Local energies of the spin-3/2 XX chain with single-ion anisotropy

Each site n ∈ ℤ has a spin Sₙ of length 3/2 (ħ = 1), and

H = Σₙ [SˣₙSˣₙ₊₁ + SʸₙSʸₙ₊₁ − (Sᶻₙ)²].

Bound the ground-state energy per site, e, by Barta's inequality with Jastrow functions.

Bounds are rounded outwards (lower ones down, upper ones and ⟨H⟩ up), but values after ≈ are rounded to the nearest. Gaps come from the printed bounds.

Turning S₁, S₃, … by π about z leaves no positive off-diagonal element. The ground state is then nonnegative, so for any ψ > 0, e is an average of the local energy Hψ/ψ per site over configurations, and at least its minimum. For spins of length s and z component m, put ψ = φ Π √binomial(2s, s + m). A step from m to m ± 1 then contributes s ∓ m in place of a square root. Single and double arrows are m = ±½ and ±3/2.

For φ = 1 the local energy is −2.25 on the repeated pattern ⇑, −2.75 on ⇑↑, −4.25 on ⇑↓, −6.75 on ⇑⇓, −5.25 on ⇑⇑⇓ and −55/12 on ⇑↑⇓, and a search of all patterns finds nothing lower than −6.75.

For φ = Πₙ u^((Sᶻₙ)²), lowering Sᶻₙ and raising Sᶻₙ₊₁ multiplies φ by u^(−2Sᶻₙ + 2Sᶻₙ₊₁ + 2) (with the values before the move).

pattern | local energy | at u = 4/3
⇑ | −2.25 | −2.2500
↑ | −0.25 − 2u² | −3.8056
⇑↑ | −2.75 | −2.7500
⇑↓ | −1.25 − 3u⁻² | −2.9375
⇑⇓ | −2.25 − 4.5u⁻⁴ | −3.6738
↑↓ | −2.25 − 0.5u⁴ | −3.8302
↑↑↓ | −19/12 − (2/3)u² − (1/3)u⁴ | −3.8220

Each piece of the local energy depends on at most two consecutive spins, so a configuration is a path through overlapping words, and the lowest is a cycle. The table shows a few, including the lowest from a search of them all, the pattern ↑↓, so e ≥ −1241/324 ≈ −3.8302.

For φ = Πₙ u^((Sᶻₙ)²) v^(2 SᶻₙSᶻₙ₊₁), lowering Sᶻₙ and raising Sᶻₙ₊₁ multiplies φ by u^(−2Sᶻₙ + 2Sᶻₙ₊₁ + 2) v^(−2Sᶻₙ₋₁ + 2Sᶻₙ − 2Sᶻₙ₊₁ + 2Sᶻₙ₊₂ − 2).

pattern | local energy | at u = 25/21, v = 17/18
⇑ | −2.25 | −2.2500
↑ | −0.25 − 2u²v⁻² | −3.4277
⇑↑ | −1.25 − 1.5v² | −2.5880
⇑↓ | −1.25 − 3u⁻²v⁶ | −2.7522
⇑⇓ | −2.25 − 4.5u⁻⁴v¹⁰ | −3.5150
⇑⇑⇓⇓ | −2.25 − 2.25u⁻⁴v⁻² | −3.5059
↑↑↓↓ | −0.25 − v⁻² − u²v⁻² − 0.25u⁴v⁻² | −3.52293

With words of four spins, the search finds no cycle below the pattern ↑↑↓↓, so e ≥ −3.5230.

A matrix-product state of bond dimension 32 gives e ≤ −3.279. Each row below optimizes one factor for every product of z components of its type and of even degree. The factors printed above were simplified, so a row of the same type can do better. A gap is the distance to −3.279 as a fraction of that bound's depth below the infinite-temperature energy of −1.25.

products | factors | e ≥ | gap | some lowest patterns | ⟨H⟩ in ψ | time
one site | 1 | −3.75001 | 23% | ⇑⇓, ↑↓ | −3.116 | 0.01 s
pairs, distance ≤ 1 | 2 | −3.517 | 12% | ⇑⇓, ⇑⇑⇓⇓, ↑↑↓↓ | −3.223 | 0.01 s
pairs, distance ≤ 2 | 3 | −3.517 | 12% | ⇑⇓, ⇑⇑⇓⇓, ↑↑↓↓ | −3.232 | 0.02 s
pairs, distance ≤ 3 | 4 | −3.495 | 11% | ⇑⇓, ↑↑↓↓, ⇑⇑⇓⇑⇓⇓ | not computed | 0.3 s
degree ≤ 4, distance ≤ 2 | 12 | −3.358 | 3.9% | ⇑⇓, ↑↓, ⇑↑↓⇓ | −3.235 | 0.7 s
degree ≤ 4, distance ≤ 3 | 23 | −3.330 | 2.5% | ⇑⇓, ↑↓, ⇑⇑⇑⇓⇓⇓ | not computed | 6 s

So local energies and that state give −3.330 ≤ e ≤ −3.279. The lower bound comes from the optimized factors of the row “degree ≤ 4, distance ≤ 3”, by a separate certificate that is not printed. For comparison, locally translation-invariant density matrices on four spins give e ≥ −3.350 (0.2 s), a gap of 0.071, which is 1.4 times wider than the 0.051 of local energies.